Two-mode Dicke model of 10 + 10 qubits

Qubits with Pauli matrices X, Y, Z form groups of N = 10 and 10, and Σₛ sums over group s. They couple to two untruncated modes through q = a + a†, q′ = b + b† and yₛ = ΣₛXᵢ/√Nₛ. In units of a's quantum,
H = a†a + 2.25b†b + 0.75Σ₁Zᵢ + Σ₂Zᵢ + 0.3qy₁ + 0.25qy₂ − 0.3q′y₁ + 0.4q′y₂.
Enclose the ground energy E over all spin sectors, and ⟨q²⟩.

Bounds and percentage ranges are rounded outwards (lower ends down, upper ends up), and product states' energies are rounded up. Gaps and percentage errors come from the printed numbers.

With |A|² = A†A, a†a = |a − a†|²/4 + q²/4 − 1/2, so the commuting coordinates x = (q, q′, y₁, y₂) have the potential xᵀKx/4, with K = [1, 0, 0.6, 0.5; 0, 2.25, −0.6, 0.8; 0.6, −0.6, 0, 0; 0.5, 0.8, 0, 0]. The qubits' splittings are Δ = 1.5, 2. If each group were an oscillator (Holstein–Primakoff), the squared frequencies would be the eigenvalues of diag(1, 2.25, 1.5, 2)(K + diag(0, 0, 1.5, 2)), so z⁴ − 12.3125z³ + 46.818125z² − 62.218125z + 21.6988875 = 0 and z ≈ 0.535, 1.79, 3.48, 6.51. The unrounded roots estimate E as (Σ√z − 6.75)/2 − 17.5 ≈ −17.63207. A product state with ⟨X⟩ = 0, 0, and each mode in its best Gaussian state, gives E ≤ −17.50000. Ritz's method on 18513 permutation-symmetric states about it gives E ≤ −17.63069, a gain of C ≈ 0.131.

From below, subtract |A|²/4 for one operator A on each mode and each qubit, as if the ground state were a Gaussian in x.
For a: A = (a − a†) + 0.918q − 0.001q′ + 0.253y₁ + 0.174y₂. Its commutator leaves (0.918 − 1)/2 = −0.041.
For b: A = 1.5(b − b†) − 0.002q + 1.46q′ − 0.249y₁ + 0.291y₂. Its commutator leaves (2.19 − 2.25)/2 = −0.03.
For a qubit of group 1: A = −icY + 1.234(X − y₁/√10) + (0.307q − 0.201q′ + 1.18y₁ + 0.01y₂)/√10. Its own X has the weight 1.234 + (1.18 − 1.234)/10 = 1.2286, so c = 1.5/1.2286 ≈ 1.220902 makes the commutator supply 0.75Z. In the sum over the group, Σ(X − y/√N)² = N − y² and its cross terms cancel, so the group costs 10(c² + 1.234²)/4 ≤ 7.5334.
For a qubit of group 2: A = −icY + 1.422(X − y₂/√10) + (0.244q + 0.273q′ + 0.011y₁ + 1.379y₂)/√10. Its own X has the weight 1.422 + (1.379 − 1.422)/10 = 1.4177, so c = 2/1.4177 ≈ 1.4107357, and the cost is 10(c² + 1.422²)/4 ≤ 10.03065.
Let W's rows be the linear forms in x that end each A. What is left of K is
K + diag(0, 0, 1.234², 1.422²) − WᵀW = [0.003487, −0.001067, 0.002304, 0.001304; −0.001067, 0.003469, −0.00203, 0.000857; 0.002304, −0.00203, 0.004225, 0.001468; 0.001304, 0.000857, 0.001468, 0.005386].
That is positive semidefinite, with the nonzero pivots 0.0035, 0.0031, 0.0021, 0.0038, so E ≥ −0.041 − 0.03 − 7.5334 − 10.03065 = −17.63505.

With more digits, and with parts of W left out:
restriction | lower bound | gap/C | time
no x in the modes' A (adiabatic) | −19.126 | 11 | 20 ms
W diagonal | −18.556 | 7.1 | 20 ms
no q or q′ in the qubits' A | −17.786 | 1.2 | 20 ms
no y in the modes' A | −17.750 | 0.91 | 20 ms
no restriction | −17.63112 | 0.0033 | 20 ms
The oscillator estimate is too low by 0.72% to 1.1% of C.

Re-optimized squares give H + 0.01q² ≥ −17.61915 and H − 0.01q² ≥ −17.64345. Subtracting E ≤ −17.63069 and dividing shows 1.154 ≤ ⟨q²⟩ ≤ 1.276 in the ground state, where a's vacuum has 1.

With one thing changed, and C taken afresh in each row:
change | product state's ⟨X⟩ | its energy | oscillator estimate | E | gap/C
mode–qubit couplings × 0.25 | 0, 0 | −17.5000000 | −17.5074492 | [−17.5074472, −17.5074458] | 1.9e-4
× 0.5 | 0, 0 | −17.500000 | −17.530351 | [−17.530310, −17.530292] | 5.9e-4
× 0.75 | 0, 0 | −17.500000 | −17.570566 | [−17.570323, −17.570222] | 0.0014
× 1.5 | 0, 0 | −17.5000 | −17.8701 | [−17.8565, −17.8497] | 0.019
× 2 | 0.772, 0.626 | −18.596 | unstable | [−19.115, −18.858] | 0.98
each N × 4 | 0, 0 | −70.00000 | −70.13207 | [−70.13183, −70.13171] | 9.1e-4
each N × 20 | 0, 0 | −350.000000 | −350.132067 | [−350.132020, −350.131995] | 1.9e-4